LiH³⁺ at a bond length of 1, lowest π state: bounding the mean distance from the nucleus of charge 3 from both sides by a moment bootstrap

An electron moves around two fixed nuclei on the z axis: A, of charge 3, at z = −0.5, and B, of charge 1, at z = 0.5. Its distances are a from A and b from B. E is the lowest level with angular momentum 1 about the z axis. In atomic units, without the constant Coulomb energy between A and B,
  H = −∇²/2 + V, with V = −3/a − 1/b.
Take it as known from a trial state that E ≤ −1.78641. The trial state's other means are not bounds, however. The task is to bound the mean distance from the nucleus of charge 3 in the exact state, without a basis set.

Use the prolate spheroidal coordinates λ = a + b and μ = a − b, and let p = λ² − μ², so that λ ≥ 1, −1 ≤ μ ≤ 1 and V = 4μ/p − 8λ/p. The lowest state is unique and has no nodes beyond those that its symmetry forces, so it is χ times a function of λ and μ, where χ = x + iy. As ∇²χ = 0, ∇²(χf) = χΔf, where Δf = ∇²f + 2∇χ·∇f/χ. Then
  |∇λ|² = 4(λ² − 1)/p, |∇μ|² = 4(1 − μ²)/p, ∇λ·∇μ = 0, Δλ = 16λ/p, Δμ = −16μ/p.
The quantity to bound is the mean of O = λ/2 + μ/2. In the trial state, which comes from a large variational calculation, this mean is about 1.426 (computed).

Let ψ be the lowest state, ⟨X⟩ the mean of X with weight |ψ|², and g = ∇ ln(ψ/χ). For any function f, ⟨f(H − E)⟩ = 0, which after integrating by parts reads
  ⟨f|g|²/2 + f(V − E) − Δf/4⟩ = 0.
For any vector field Y, integrating by parts gives
  ⟨Y·g + div Y/2⟩ = 0,
where div includes the weight |χ|², so that div(h∇v) = ∇h·∇v + hΔv. Here Y and ∇f must stay bounded near the charges, have no jumps, and grow at most like a power, so that no boundary term is left. The bootstrap keeps a few of these identities, forgets that they come from a wave function, and allows any probability distribution of the configuration and of g that satisfies them. The bound is the most extreme mean of any allowed distribution. An identity that this distribution already satisfies can't improve it alone. One that it violates may not either, if other distributions tie with it. To prove a bound, add the identities with multipliers, so that f and Y become sums. Completing the square in g gives
  ⟨f(V − E) − Δf/4 + div Y/2 − |Y|²/(2f)⟩ ≤ 0, provided that f ≥ 0.
As f ≥ 0, this stays true with E raised to −1.78641. Call the function in these brackets U. Then if O + U ≥ C everywhere, ⟨O⟩ ≥ C, and if O − U ≤ C everywhere, ⟨O⟩ ≤ C. “Proved” means that this was verified rigorously for all configurations by Bernstein subdivision. Proved bounds are rounded outwards. Limits are for ε → 0⁺, and a vanishing probability can still add to a mean that is large there. The distributions are rounded, so they meet even the kept identities only to within about 3% of their terms.

Each round scans a list of 26 simple identities for single additions, taking each f with its matching Y. It also looks for groups, by adding all the identities up to some degree and, if they gain, dropping the least useful in turn. It sets aside additions that gain too little, are numerically doubtful, or would bring more than 6 new identities or 14 in all. Of the rest it keeps the one with the largest estimate of ln(old gap/new gap)/(n + 1), even if another has a better bound. Here n is the number of identities added, and the gap is to the trial state's mean of O. Any other additions shown are picked afterwards, and only if their bounds are worse and don't nearly tie. The tests on the distributions also come afterwards, and play no part in the choice.

First the lower bound. Start with (1) and (2):
  (1) f = 1: ⟨|g|²⟩/2 + 4⟨μ/p⟩ − 8⟨λ/p⟩ − E = 0.
  (2) Y = ∇λ: ⟨∇λ·g⟩ + 8⟨λ/p⟩ = 0.
With f = 0.04 and Y = 0.1∇λ, ⟨O⟩ ≥ 0.26 is proved.

Round 1. Some of the candidate identities:
  (3) Y = μ²∇λ: ⟨μ²∇λ·g⟩ + 8⟨λμ²/p⟩ = 0.
  (4) Y = μ∇λ: ⟨μ∇λ·g⟩ + 8⟨λμ/p⟩ = 0.
  (5) Y = λ∇μ: ⟨λ∇μ·g⟩ − 8⟨λμ/p⟩ = 0.
  (6) Y = λμ∇μ: ⟨λμ∇μ·g⟩ + 2⟨λ/p⟩ − 10⟨λμ²/p⟩ = 0.
  (7) Y = μ∇μ: ⟨μ∇μ·g⟩ + 2⟨1/p⟩ − 10⟨μ²/p⟩ = 0.
Adding identities to those kept so far would give (computed):
  (3): no gain (meaning under about 1% of what is left to gain)
  (4): no gain
  (5): ⟨O⟩ ≥ 0.98
  (6): ⟨O⟩ ≥ 0.69
  (7): ⟨O⟩ ≥ 0.69
Keep (5). With f = 0.6 and Y = 0.75∇λ + 0.25λ∇μ, ⟨O⟩ ≥ 0.95 is proved.
The allowed distribution with the smallest ⟨O⟩ is about this one (computed), which no wave function has:
  probability 0.66 at λ = 2.17, μ = −0.79 (0.69 from A), with g = −1.25∇λ − 0.904∇μ
  probability 0.34 at λ = 2.06, μ = 1 (on the axis, 0.53 from B), with g = −1.25∇λ − 0.858∇μ

Round 2. Some of the candidate identities, tested on this distribution with E = −1.78641:
  (8) Y = ∇μ: ⟨∇μ·g⟩ − 8⟨μ/p⟩ = 0.
    Here the left side is −0.220 + 0.183 ≈ −0.037.
  (9) f = μ: ⟨μ|g|²⟩/2 + 4⟨μ/p⟩ − 8⟨λμ/p⟩ + 4⟨μ²/p⟩ − E⟨μ⟩ = 0.
    Here the left side is −0.495 − 0.091 + 0.488 + 0.823 − 0.324 ≈ 0.401.
  (4) as above.
    Here the left side is 0.667 − 0.488 ≈ 0.179.
  (10) f = λ: ⟨λ|g|²⟩/2 − 4⟨λ/p⟩ − 8⟨λ²/p⟩ + 4⟨λμ/p⟩ − E⟨λ⟩ = 0.
    Here the left side is 6.47 − 2.27 − 9.65 − 0.24 + 3.81 ≈ −1.88.
  (11) Y = λ∇λ: ⟨λ∇λ·g⟩ + 10⟨λ²/p⟩ − 2⟨1/p⟩ = 0.
    Here the left side is −10.0 + 12.1 − 0.5 ≈ 1.6.
  (7) as above.
    Here the left side is 0.17 + 0.53 − 2.06 ≈ −1.36.
  (6) as above.
    Here the left side is 0.38 + 1.13 − 4.35 ≈ −2.84.
Adding identities to those kept so far would give (computed):
  (8): no gain
  (4): no gain
  (4), (7), (9), (10) and (11): ⟨O⟩ ≥ 1.23
  (10) and (11): ⟨O⟩ ≥ 1.08
  (6): ⟨O⟩ ≥ 1.02
Keep (4), (7), (9), (10) and (11). Leaving one of them out would give, for example (computed):
  (4), (9), (10) and (11) alone: ⟨O⟩ ≥ 1.10
  (4), (7), (9) and (10) alone: ⟨O⟩ ≥ 1.09
With f = 1.57 + 0.207λ − 0.8μ and Y = (1.5 + 0.3λ − 0.75μ)∇λ + (0.42λ − 0.6μ)∇μ, ⟨O⟩ ≥ 1.228 is proved.
The allowed distribution with the smallest ⟨O⟩ is about this one (computed), which no wave function has:
  probability 0.86 at λ = 2.31, μ = −0.04 (1.1 from A), with g = −1.07∇λ − 0.478∇μ
  probability 0.14 at λ = 3.1, μ = −1 (on the axis, 1.1 from A), with g = −1.06∇λ − 0.632∇μ
  probability 0.22ε at λ = 1/ε + 1, μ = 0 (far away, in the midplane), with g = −1.45∇λ − 2.03∇μ
  probability 0.048ε at λ = 1, μ = ε − 1 (at A), with g = −0.99∇λ − 0.396∇μ

Round 3. Some of the candidate identities, tested on this distribution with E = −1.78641:
  (12) f = μ²: ⟨μ²|g|²⟩/2 − 2⟨1/p⟩ + 10⟨μ²/p⟩ − 8⟨λμ²/p⟩ + 4⟨μ³/p⟩ − E⟨μ²⟩ = 0.
    Here the left side is 0.317 − 0.403 + 0.405 − 0.600 − 0.161 + 0.253 ≈ −0.189.
  (3) as above.
    Here the left side is −0.598 + 0.600 ≈ 0.002.
  (8) as above.
    Here the left side is −0.308 + 0.374 ≈ 0.066.
  (13) f = λ²: ⟨λ²|g|²⟩/2 + 2⟨1/p⟩ − 10⟨λ²/p⟩ − 8⟨λ³/p⟩ + 4⟨λ²μ/p⟩ − E⟨λ²⟩ = 0.
    Here the left side tends to +∞.
  (14) Y = λ²∇μ: ⟨λ²∇μ·g⟩ − 8⟨λ²μ/p⟩ = 0.
    Here the left side is −1.64 + 1.72 ≈ 0.08.
Adding identities to those kept so far would give (computed):
  (3) and (12): ⟨O⟩ ≥ 1.238
  (8) and (13): ⟨O⟩ ≥ 1.377
  (3): no gain
  (14): no gain
Keep (8) and (13). Leaving one of them out would give, for example (computed):
  (13) alone: ⟨O⟩ ≥ 1.264
  (8) alone: ⟨O⟩ ≥ 1.243
With f = 5.996 − 0.61λ − 1.15μ + 0.02λ² and Y = (4.901 − 0.27λ − 0.96μ)∇λ + (2.4 − 0.08λ − 1.1μ)∇μ, ⟨O⟩ ≥ 1.375 is proved.
The allowed distribution with the smallest ⟨O⟩ is about this one (computed), which no wave function has:
  probability 0.483 at λ = 2.11, μ = −0.36 (0.88 from A), with g = −0.897∇λ − 0.504∇μ
  probability 0.43 at λ = 4.13, μ = −0.16 (2.0 from A), with g = −0.984∇λ − 0.561∇μ
  probability 0.062 at λ = 1.65, μ = 0.75 (0.45 from B), with g = −0.893∇λ − 0.345∇μ
  probability 0.02 at λ = 1.7, μ = −1 (on the axis, 0.35 from A), with g = −0.876∇λ − 0.546∇μ
  probability 0.005 at λ = 5.6, μ = 1 (on the axis, 2.3 from B), with g = −1.18∇λ − 0.414∇μ

Round 4. Some of the candidate identities, tested on this distribution with E = −1.78641:
  (14) as above.
    Here the left side is −1.86 + 1.72 ≈ −0.14.
  (6) as above.
    Here the left side is 0.164 + 0.813 − 0.788 ≈ 0.189.
  (15) Y = μ²∇μ: ⟨μ²∇μ·g⟩ + 4⟨μ/p⟩ − 12⟨μ³/p⟩ = 0.
    Here the left side is −0.037 − 0.133 + 0.043 ≈ −0.127.
  (16) Y = λμ∇λ: ⟨λμ∇λ·g⟩ + 10⟨λ²μ/p⟩ − 2⟨μ/p⟩ = 0.
    Here the left side is 1.87 − 2.15 + 0.07 ≈ −0.21.
Adding identities to those kept so far would give (computed):
  (14): ⟨O⟩ ≥ 1.379
  (6): ⟨O⟩ ≥ 1.383
  (6) and (15): ⟨O⟩ ≥ 1.388
  (15): ⟨O⟩ ≥ 1.381
  (16): ⟨O⟩ ≥ 1.381
Keep (6) and (15). With f = 6.743 − 0.71λ − 0.725μ + 0.023λ² and Y = (5.507 − 0.34λ − 0.56μ)∇λ + (3 − 0.123λ − 1.04μ + 0.05λμ − 0.06μ²)∇μ, ⟨O⟩ ≥ 1.386 is proved.

Now the upper bound. Start with (1) and (2).
No bound is found with these alone, so the search first adds (7), (10) and (11).
With f = 0.62λ − 0.55 and Y = (0.4λ − 0.06)∇λ − 0.34μ∇μ, ⟨O⟩ ≤ 1.616 is proved.
The allowed distribution with the largest ⟨O⟩ is about this one (computed), which no wave function has:
  probability 0.659 at λ = 2.37, μ = −0.5 (0.94 from A), with g = −0.966∇λ − 0.18∇μ
  probability 0.28 at λ = 5.8, μ = 1 (on the axis, 2.4 from B), with g = −0.742∇λ + 0.11∇μ
  probability 0.056 at λ = 1.25, μ = −0.04 (0.61 from A), with g = −1.96∇λ − 0.06∇μ
  probability 0.005 at λ = 1, μ = 0.45 (between A and B, 0.28 from B), with g = −4.86∇λ + 2.19∇μ

Round 1. Some of the candidate identities, tested on this distribution with E = −1.78641:
  (9) as above.
    Here the left side is −0.208 − 0.206 + 0.758 + 0.162 − 0.088 ≈ 0.418.
  (5) as above.
    Here the left side is −0.124 + 0.758 ≈ 0.634.
  (8) as above.
    Here the left side is −0.031 + 0.411 ≈ 0.380.
Adding identities to those kept so far would give (computed):
  (5) and (9): ⟨O⟩ ≤ 1.501
  (8): ⟨O⟩ ≤ 1.540
Keep (5) and (9). Leaving one of them out would give, for example (computed):
  (9) alone: ⟨O⟩ ≤ 1.584
  (5) alone: ⟨O⟩ ≤ 1.586
With f = 0.13 + 0.674λ + 0.22μ and Y = (0.47 + 0.48λ)∇λ + (0.26λ − 0.28μ)∇μ, ⟨O⟩ ≤ 1.505 is proved.
The allowed distribution with the largest ⟨O⟩ is about this one (computed), which no wave function has:
  probability 0.51 at λ = 1.91, μ = −0.29 (0.81 from A), with g = −1.02∇λ − 0.427∇μ
  probability 0.26 at λ = 3.8, μ = 1 (on the axis, 1.4 from B), with g = −0.788∇λ − 0.243∇μ
  probability 0.23 at λ = 5, μ = −1 (on the axis, 2.0 from A), with g = −0.875∇λ − 0.482∇μ

Round 2. Some of the candidate identities, tested on this distribution with E = −1.78641:
  (8) as above.
    Here the left side is −0.224 + 0.254 ≈ 0.030.
  (13) as above.
    Here the left side is 16.5 + 0.3 − 10.4 − 26.1 − 0.4 + 20.3 ≈ 0.2.
  (17) Y = λ²∇λ: ⟨λ²∇λ·g⟩ + 12⟨λ³/p⟩ − 4⟨λ/p⟩ = 0.
    Here the left side is −37.6 + 39.1 − 1.6 ≈ −0.1.
  (6) as above.
    Here the left side is 0.12 + 0.79 − 1.44 ≈ −0.53.
  (3) as above.
    Here the left side is −1.75 + 1.16 ≈ −0.59.
Adding identities to those kept so far would give (computed):
  (8): ⟨O⟩ ≤ 1.493
  (13) and (17): ⟨O⟩ ≤ 1.493
  (6): ⟨O⟩ ≤ 1.468
  (3): ⟨O⟩ ≤ 1.477
Keep (6). With f = −0.085 + 0.7183λ + 0.18μ and Y = (0.27 + 0.53λ)∇λ + (0.24λ − 0.04μ − 0.08λμ)∇μ, ⟨O⟩ ≤ 1.47 is proved.
The allowed distribution with the largest ⟨O⟩ is about this one (computed), which no wave function has:
  probability 0.699 at λ = 2.19, μ = −0.36 (0.92 from A), with g = −1.01∇λ − 0.424∇μ
  probability 0.17 at λ = 6.7, μ = −0.2 (3.3 from A), with g = −0.814∇λ − 0.367∇μ
  probability 0.085 at λ = 3.8, μ = 1 (on the axis, 1.4 from B), with g = −0.809∇λ − 0.2∇μ
  probability 0.046 at λ = 1.9, μ = 1 (on the axis, 0.45 from B), with g = −0.875∇λ − 0.18∇μ

Round 3. Some of the candidate identities, tested on this distribution with E = −1.78641:
  (8) as above.
    Here the left side is −0.226 + 0.246 ≈ 0.020.
  (3) as above.
    Here the left side is −0.755 + 0.808 ≈ 0.053.
  (13) as above.
    Here the left side is 17.6 + 0.4 − 10.4 − 25.5 − 0.6 + 22.1 ≈ 3.6.
  (17) as above.
    Here the left side is −39.9 + 38.2 − 1.6 ≈ −3.3.
  (18) f = λμ: ⟨λμ|g|²⟩/2 + 4⟨λμ²/p⟩ − 8⟨λ²μ/p⟩ − E⟨λμ⟩ = 0.
    Here the left side is −0.69 + 0.40 + 1.10 − 0.66 ≈ 0.15.
  (16) as above.
    Here the left side is 1.19 − 1.38 + 0.06 ≈ −0.13.
Adding identities to those kept so far would give (computed):
  (8): no gain
  (3): no gain
  (13) and (17): ⟨O⟩ ≤ 1.460
  (16) and (18): ⟨O⟩ ≤ 1.468
Keep (13) and (17). Leaving one of them out would give, for example (computed):
  (13) alone: ⟨O⟩ ≤ 1.468
With f = −0.077 + 0.571λ + 0.13μ + 0.0324λ² and Y = (0.205 + 0.43λ + 0.03λ²)∇λ + (0.2λ − 0.042μ − 0.08λμ)∇μ, ⟨O⟩ ≤ 1.462 is proved.
The allowed distribution with the largest ⟨O⟩ is about this one (computed), which no wave function has:
  probability 0.566 at λ = 2.4, μ = 0 (in the midplane), with g = −0.953∇λ − 0.324∇μ
  probability 0.24 at λ = 4.9, μ = −0.7 (2.1 from A), with g = −0.89∇λ − 0.377∇μ
  probability 0.082 at λ = 4.3, μ = 1 (on the axis, 1.7 from B), with g = −0.84∇λ − 0.15∇μ
  probability 0.078 at λ = 1.4, μ = −0.7 (0.35 from A), with g = −1.25∇λ − 0.558∇μ
  probability 0.034 at λ = 1.55, μ = 0.54 (0.51 from B), with g = −0.987∇λ − 0.23∇μ

Round 4. Some of the candidate identities, tested on this distribution with E = −1.78641:
  (14) as above.
    Here the left side is −1.07 + 1.09 ≈ 0.02.
  (8) as above.
    Here the left side is −0.206 + 0.247 ≈ 0.041.
  (12) as above.
    Here the left side is 0.398 − 0.365 + 0.404 − 0.707 − 0.058 + 0.443 ≈ 0.115.
  (3) as above.
    Here the left side is −0.836 + 0.707 ≈ −0.129.
  (4) as above.
    Here the left side is 0.440 − 0.427 ≈ 0.013.
Adding identities to those kept so far would give (computed):
  (14): ⟨O⟩ ≤ 1.460
  (8): ⟨O⟩ ≤ 1.452
  (3) and (12): ⟨O⟩ ≤ 1.458
  (4): no gain
Keep (8). With f = 1.125 + 0.312λ + 0.084μ + 0.067λ² and Y = (1.136 + 0.246λ + 0.06λ²)∇λ + (0.6 + 0.11λ − 0.164μ − 0.08λμ)∇μ, ⟨O⟩ ≤ 1.454 is proved.

Together, 1.386 ≤ ⟨O⟩ ≤ 1.454.